Ground state of a quantum graph with two independent loops and five Dirichlet ends

The wires are AC, AD, CF, DI, EG, FI, GH, HK, CO, DO, EO of length 1; AB, BE, GI, HJ, BO, FO of length 2. On each, the Hamiltonian is −d²/dx². At an end marked O, ψ = 0. At the vertices A to K, ψ is continuous and its outgoing slopes add up to zero. Bound the lowest level λ₁.

Bounds are rounded outwards (lower ones down, upper ones up), and the tabulated energies are rounded up. Gaps come from the printed bounds.

The total length is 23, and cutting GH, HJ or HK would isolate a part from O, so rearrangement onto an interval with one free end gives λ₁ ≥ π²/2116 ≥ 0.00466.

The torsion function w solves −w″ = 1. Its vertex values, named after the vertices, obey Σ(own − neighbour's)/ℓ = Σℓ/2, summed over a vertex's wires, of lengths ℓ:

5A − B − 2C − 2D = 4
−A + 3B − E = 6
−2A + 6C − 2F = 3
−2A + 6D − 2I = 3
−B + 5E − 2G = 4
−2C + 5F − 2I = 4
−2E + 5G − 2H − I = 4
−2G + 5H − J − 2K = 4
−2D − 2F − G + 5I = 4
−H + J = 2
−2H + 2K = 1

So (A, B, C, D, E, F, G, H, I, J, K) = (918, 992, 681, 770, 1014, 864, 1691, 2300, 1131, 2648, 2387)/174.

wire | ℓ | w, with x from the first end | maximum | ∫w | ∫w²
AB | 2 | 153/29 + 211x/174 − x²/2 | 6.011 at x = 211/174 | 11.64 | 67.9
AC | 1 | 153/29 − 25x/29 − x²/2 | 153/29 at A | 4.68 | 22.0
AD | 1 | 153/29 − 61x/174 − x²/2 | 153/29 at A | 4.93 | 24.4
BE | 2 | 496/87 + 185x/174 − x²/2 | 6.266 at x = 185/174 | 12.20 | 74.4
CF | 1 | 227/58 + 45x/29 − x²/2 | 144/29 at F | 4.52 | 20.6
DI | 1 | 385/87 + 224x/87 − x²/2 | 13/2 at I | 5.55 | 31.1
EG | 1 | 169/29 + 382x/87 − x²/2 | 9.718 at G | 7.86 | 63.0
FI | 1 | 144/29 + 59x/29 − x²/2 | 13/2 at I | 5.82 | 34.0
GH | 1 | 1691/174 + 4x − x²/2 | 13.22 at H | 335/29 | 134.5
GI | 2 | 1691/174 − 53x/87 − x²/2 | 9.718 at G | 16.89 | 144.3
HJ | 2 | 1150/87 + 2x − x²/2 | 15.22 at J | 844/29 | 424.2
HK | 1 | 1150/87 + x − x²/2 | 13.72 at K | 393/29 | 183.7
BO | 2 | 496/87 − 161x/87 − x²/2 | 5.701 at B | 6.37 | 25.7
CO | 1 | 227/58 − 99x/29 − x²/2 | 3.914 at C | 2.04 | 5.4
DO | 1 | 385/87 − 683x/174 − x²/2 | 4.425 at D | 2.30 | 6.9
EO | 1 | 169/29 − 309x/58 − x²/2 | 169/29 at E | 3.00 | 11.8
FO | 2 | 144/29 − 43x/29 − x²/2 | 144/29 at F | 5.63 | 20.0

For a positive function, the least value of −w″/w is a lower bound (Barta), so λ₁ ≥ 1/max w ≥ 0.06570. As a trial state, w gives λ₁ ≤ ∫w/∫w² ≈ 147.6/1294, at most 0.1141.

Grounding one more vertex (ψ = 0 there) gives a lowest level of at most λ₂. The new torsion function peaks at 14.00 for A, 13.74 for B, 14.34 for C, 13.78 for D, 10.80 for E, 13.76 for F, 11/2 for G, 4.798 for H, 12.04 for I, 5.889 for J and 5.898 for K. With H grounded it has A = 251/59, B = 256/59, C = 373/118, D = 195/59, E = 163/59, F = 220/59, G = 323/118, I = 491/118, J = 2, K = 1/2 and peaks on AB, so Barta gives λ₂ ≥ 0.208.

With more digits, the energy of w is 147.62/1294.0 ≈ 0.11408, and its variance is 23/1294.0 − 0.11408² ≈ 0.00476. Temple's bound is 0.11408 − 0.00476/(0.208 − 0.11408), so λ₁ ≥ 0.0633, no better than Barta's 0.06570. Each further step solves −v″ = w and replaces w by v. The table gives its energy and variance, and Temple's bound both with λ₂ ≥ 0.208 and with λ₂ ≥ 0.298, which an exact count of levels proves.

step | upper | variance | lower, with 0.208 | with 0.298 | smaller gap/upper | time so far
1 | 0.1140802 | 0.00476 | 0.0633 | 0.0881 | 23% | <1 ms
2 | 0.10006 | 0.000356 | 0.0967 | 0.0982 | 1.9% | 2 ms
3 | 0.09847 | 3.9×10⁻⁵ | 0.09811 | 0.09827 | 0.20% | 5 ms
4 | 0.098294 | 4.2×10⁻⁶ | 0.098255 | 0.098272 | 0.022% | 9 ms